Weighted cluster bounds for the periodic Anderson model on the zigzag ladder at n = 9/5

Spin-½ electrons move on an infinite one-dimensional lattice. Each site i also has a second orbital, labelled i′. The bonds are of two types:
  α (first neighbours): j–(j+1), with t = 1
  β (second neighbours): j–(j+2), with t = 0.3
Each site has four bonds.

  H = −Σ_bonds t T_ij + Σ_sites [U₂ d_i′ + ε′ n_i′ − v T_ii′],

with T_ij = Σ_σ (c†_iσ c_jσ + h.c.), n_i = n_i↑ + n_i↓ and d_i = n_i↑ n_i↓. Here U₂ = 6, ε′ = −3 and v = 2. There are n = 9/5 electrons per site, and e is the ground-state energy per site. How well do clusters of 2 to 4 sites, and stars, bound e from below?

Bounds are rounded outwards (lower ones down, upper ones up), and levels are rounded down unless marked “about”. Unless stated otherwise, gaps and percentages come from the printed numbers.

Single bonds. Sharing each site's terms equally among its bonds writes H − μ Σ (n_i + n_i′), with μ = −1.4, as a sum of two-site operators h.
  α, 1 per cell: h = −T_12 − 0.5(T_11′ + T_22′) + 1.5(d_1′ + d_2′) − 0.4(n_1′ + n_2′) + 0.35(n_1 + n_2). With N = 0 to 8 electrons the lowest levels are 0, −0.525 − 0.125√17 ≥ −1.0404, −2.0322, −2.4436, −2.4875, −1.7436, −0.6322, 1.575 − 0.125√17 ≥ 1.0596 and 2.8.
  β, 1 per cell: h = −0.3 T_12 − 0.5(T_11′ + T_22′) + 1.5(d_1′ + d_2′) − 0.4(n_1′ + n_2′) + 0.35(n_1 + n_2). The levels are 0, −0.175 − 0.025√481 ≥ −0.7233, −1.3683, −1.6096, −1.5866, −0.9096, 0.0317, 1.925 − 0.025√481 ≥ 1.3767 and 2.8.
A cell has ⟨Σ (n_i + n_i′)⟩ = 1.8, so e ≥ −2.4875 − 1.6096 − 1.4 × 1.8 = −6.6171.

Stars. Give each site its own terms, with μ = −0.5, and half of each of its bonds. Its neighbours then enter through a single orbital 2, with hopping ½√(Σt²).
  Σt² = 2 × 1² + 2 × 0.3², so h = −√0.545 T_12 − 2 T_11′ + 6 d_1′ − 2.5 n_1′ + 0.5 n_1, with lowest levels 0, −3.5317, −5.1189, −5.1120, −4.9931, −2.5246 and 2 for N = 0 to 6.
So e ≥ −5.1189 − 0.5 × 1.8 = −6.0189.

Upper bounds come from trial states. Uncorrelated sites, filled at random so as to minimize just the on-site terms, have energy about −5.4176. A Hartree–Fock state in a tripled cell (local spins up to 0.28 per orbital, hardly any net spin) gives e ≤ −5.5803. Matrix-product states of bond dimension 16, 40 and 100 give e ≤ −5.8193, −5.8239 and −5.8242. A gap is the distance from a lower bound to −5.8242, relative to the energy −5.4176 + 5.8242 = 0.4066 gained over the uncorrelated sites.

Anderson's clusters. Averaging a ground state over the lattice's symmetries keeps its energy and gives equivalent terms equal means. So if a cluster operator h has the same total coefficient, for each type of term, as one cell of H − μ Σ (n_i + n_i′), then e − 1.8μ = ⟨h⟩, which is at least the lowest level λ of h over all sectors of particle number and Sᶻ. Each bound has its own best μ, and a cluster's means refer to a mixture of the lowest states of h with the right density. The table gives the lower bound on e when each total is shared equally, and when the shares are optimized.
row | sites | shape | bonds | largest sector | equal weights | optimized | gap | seconds
(a) | 0 1 2 | triangle | 2α 1β | 400 | −6.0276 | −6.0026 | 44% | 0.2
(b) | 0 1 2 3 | two triangles | 3α 2β | 4900 | −5.9529 | −5.9128 | 22% | 7

Number the sites as listed, from 1. Row (a) has bonds α 12 23, β 13. In its certificate, at μ = −1.11, h is the sum over rows of the coefficient times the average of the operators.
operators | equal share | mean at equal shares (uncertified) | optimized coefficient, rounded
T_ii′, total −2:
  T_11′, T_33′ | 2/3 | 1.50 | −1.12
  T_22′ | 1/3 | 1.20 | −0.88
d_i′, total 6:
  d_1′, d_3′ | 2/3 | 0.12 | 3.36
  d_2′ | 1/3 | 0.08 | 2.64
n_i′, total −1.89:
  n_1′, n_3′ | 2/3 | 0.96 | −1.03
  n_2′ | 1/3 | 0.93 | −0.86
n_i, total 1.11:
  n_1, n_3 | 2/3 | 0.89 | 0.62
  n_2 | 1/3 | 0.78 | 0.49
The terms that leave no choice add −(T_12 + T_23)/2 − 0.3 T_13.
With 0, 1, 2, … electrons the lowest levels are about 0.00, −1.40, −2.53, −3.25, −3.87, −4.005, −4.005, −3.32, −2.37, −1.03, 0.46, 2.16, 4.44. The proved minimum gives e ≥ −4.0053 − 1.11 × 1.8 = −6.0033. A separate certificate, not shown, has less rounded coefficients, and its own minimum over all particle numbers gives −6.0026. Equal weights let ⟨T_11′⟩ exceed ⟨T_22′⟩ by 0.30, and the optimum brings both to about 1.39.

Reweighting (a) gains 0.0250, or 12% of its gap at equal weights. By the unrounded bounds of separate runs, reweighting only T_ii′ gives 78% of that gain, only n_i′ with n_i gives 32% and only d_i′ gives 22%. Reweighting all but T_ii′ gives 43%, all but n_i′ with n_i gives 79% and all but d_i′ gives 83%.

The gap 0.1784 of (a) splits among the terms of H by the difference of their uncertified means:
term | coefficient per site | mean in the bound | in the best trial state | part of the gap
T_ii′ | −2 | 1.3899 | 1.5057 | −0.232
T_ij on α bonds | −1 | 0.8010 | 0.6224 | 0.179
T_ij on β bonds | −0.3 | 0.6450 | 0.0987 | 0.164
d_i′ | 6 | 0.1066 | 0.1134 | 0.041
n_i′ | −3 | 0.9559 | 0.9471 | 0.026

Result: −5.9128 ≤ e ≤ −5.8242, a gap of 22%. The lower bound comes from row (b), by a separate certificate that is not shown. The best mean-field energy found, −5.5803, is too high by 0.2439 to 0.3325.